Casimir bounds for Ni₄ as a centred triangle

All 4 sites are Ni²⁺ (s = 1). H = Σ J Sᵢ·Sⱼ over 6 bonds (model values, cm⁻¹):
J = 12 on 1–2, 1–3, 1–4
J = −4 on 2–3, 2–4, 3–4
Bound E₀, the lowest of its 81 energies, by splitting H into solvable pieces.

Bounds are rounded outwards (lower ones down, upper ones up). Gaps come from the printed bounds.

If H is a sum of pieces, E₀ is at least the sum of their lowest eigenvalues. S(A) sums the spins on the sites A, so S(A)² = Σ s(s+1) + 2Σ Sᵢ·Sⱼ. Two such spins of sizes a and b, coupled to c (written a ⊗ b → c), have S(A)·S(B) = [c(c+1) − a(a+1) − b(b+1)]/2. Images are under the 6 symmetries generated by (3 4) and (2 3).

Minimizing each bond, E₀ ≥ −3×12×1×(1 + 1) − 3×4×1×1 = −84. That would need S₁·S(2,3,4) = −3×2 = −6, below its minimum −4.

A star is a site with some of its neighbours. A linear program shares the couplings among stars:
  12 S₁·S(2,3,4) ≥ −12×1×(3 + 1) = −48
  −4 S₂·S₃ ≥ −4×1×1 = −4; likewise S₂·S₄ and S₃·S₄
So E₀ ≥ −48 − 3×4 = −60.

Any state's mean energy bounds E₀ from above. A collinear state with 2, 3, 4 down satisfies every bond and gives −3×12 − 3×4 = −48. In a coupled state Sᵢ acts as gᵢS(A) (projection theorem), with g = 1 at first. Joining A to B adds the energy K times the product S(A)·S(B), where K = Σ J gᵢgⱼ over the bonds between them:
  Align S(2,3,4) to 3: g = 1/3, inner bonds −3×4×1 = −12.
  S₁ with S(2,3,4), 1 ⊗ 3 → 2: product (6 − 2 − 12)/2 = −4, K = 3×12×(1/3) = 12, energy −48.
So E₀ ≤ −12 − 48 = −60, with S = 2.

method | certified E₀ | relative gap to −60.000
6 bonds | ≥ −84.000 | 40%
+ 16 stars | ≥ −60.000 | 0
SDP, ⟨O†O⟩ ≥ 0 for O linear in the spins (2 moments, <0.1 s) | ≥ −96.001 | 60%
SDP, O quadratic (8 moments, <0.1 s) | ≥ −60.0001 | <0.001%
collinear | ≤ −48.000 | 20%
coupled | ≤ −60.000 | 0

The bounds meet: E₀ = −60 cm⁻¹ exactly, and the coupled state minimizes every piece of the last split at once.